Certified correlations of the spin-½ compass bond-alternating chain with a staggered field along z

Each cell n ∈ ℤ has spins aₙ and bₙ of length ½ (ħ = 1), and

H = Σₙ [aˣₙbˣₙ − 0.5 (bᶻₙaᶻₙ₊₁ + bᶻₙ) + 0.5 aᶻₙ].

Bound the mean of O = bᶻₙaᶻₙ₊₁, averaged over n, in every ground state, and then other correlations.

Bounds are rounded outwards (lower ones down, upper ones up). Widths come from the printed bounds.

The spectrum of O runs from −0.25 to 0.25. A matrix-product state of bond dimension χ = 4 has energy at most U = −0.4718 per cell. A ground state of H is a trial state for H + tΣₙO, so if that operator's energy is at least L(t), then t⟨O⟩ ≥ L(t) − U.

For t = 0.25, that operator is the sum of the translates of

K = aˣ₁bˣ₁ − 0.25 bᶻ₁aᶻ₂ + 0.39 aᶻ₁ + 0.11 aᶻ₂ − 0.5 bᶻ₁.

The sectors of K begin at −0.512 for even parity under Π(−1)^(s − m) and −0.511 for odd. So ⟨O⟩ ≥ (−0.512 + 0.4718)/0.25 ≥ −0.161.

For t = −0.25, take

K = aˣ₁bˣ₁ − 0.75 bᶻ₁aᶻ₂ + 0.2 aᶻ₁ + 0.3 aᶻ₂ − 0.5 bᶻ₁.

The sectors of K begin at −(12 + √569)/80 ≈ −0.4482 for even parity and −0.443 for odd. So ⟨O⟩ ≤ (−0.449 + 0.4718)/(−0.25) ≤ −0.091.

Averaged over translations, any state's density matrix on the consecutive sites a₁, b₁, a₂, b₂, a₃, b₃, a₄, b₄ (written a₁…b₄) has equal marginals on its first and last six spins. Minimizing the energy over all such matrices, at round values of t picked with hindsight from the optimization below, gives:

t | L(t) | ⟨O⟩
−0.01 | −0.470409 | ≤ −0.1391
−0.005 | −0.471105 | ≤ −0.1390
−0.002 | −0.4715233 | ≤ −0.1383
0.005 | −0.472508 | ≥ −0.1416
0.01 | −0.473216 | ≥ −0.1416
0.02 | −0.474646 | ≥ −0.1423

With t optimized for each side (in places only coarsely), and shown rounded, the interval closes as follows. Each row rests on separate certificates, which are not printed. Widths are fractions of the operator's spectral range.

best cluster tried of each length, by L(0) | L(0) | best t found (lower, upper) | ⟨O⟩ | width | time
a₁b₁a₂ | −0.4729 | 0.106, −0.094 | −0.154 to −0.111 | 8.6% | 0.05 s
a₁…b₂ | −0.4729 | 0.106, −0.094 | −0.154 to −0.111 | 8.6% | 0.06 s
a₁…a₃ | −0.471863 | 0.0267, −0.026 | −0.1445 to −0.1349 | 1.9% | 0.09 s
b₁…a₄ | −0.471808 | 0.0094, −0.0093 | −0.1420 to −0.1386 | 0.68% | 0.2 s
a₁…a₄ | −0.471804 | 0.0071, −0.0064 | −0.1415 to −0.1392 | 0.46% | 0.9 s
a₁…b₄ | −0.471804 | 0.0071, −0.0064 | −0.1415 to −0.1392 | 0.46% | 7 s

Without any U, a₁…b₄ allows −0.25 to 0.25; with U = −0.416 (χ = 1), −0.242 to 0.020.

The same method bounds other means. The last two columns, from the density matrix that gives L(0) and from the trial state, are uncertified.

operator | spectral range | proved on a₁…b₄ | width | at L(0) | trial state
aˣₙbˣₙ | 0.5 | −0.1611 to −0.1594 | 0.34% | −0.1602 | −0.1602
bᶻₙaᶻₙ₊₁ | 0.5 | −0.1415 to −0.1392 | 0.46% | −0.1403 | −0.1404
aᶻₙ | 1 | −0.3831 to −0.3804 | 0.27% | −0.3817 | −0.3818
bᶻₙ | 1 | 0.3804 to 0.3831 | 0.27% | 0.3817 | 0.3818
aᶻₙbᶻₙ | 0.5 | −0.25 to −0.24998 | 0.0040% | −0.25000 | −0.25000
aʸₙbʸₙ | 0.5 | −0.1611 to −0.1594 | 0.34% | −0.1602 | −0.1602
bˣₙaˣₙ₊₁ | 0.5 | −0.0014 to 0.0014 | 0.56% | 0.0000 | 0.0000
bʸₙaʸₙ₊₁ | 0.5 | −0.0009 to 0.0009 | 0.36% | 0.0000 | 0.0000
aᶻₙaᶻₙ₊₁ | 0.5 | 0.1392 to 0.1415 | 0.46% | 0.1403 | 0.1404

These averages over n have consequences. The term −0.5 bᶻₙaᶻₙ₊₁ has a positive mean energy, at least 0.069. The signs of ⟨bˣₙaˣₙ₊₁⟩ and ⟨bʸₙaʸₙ₊₁⟩ stay open.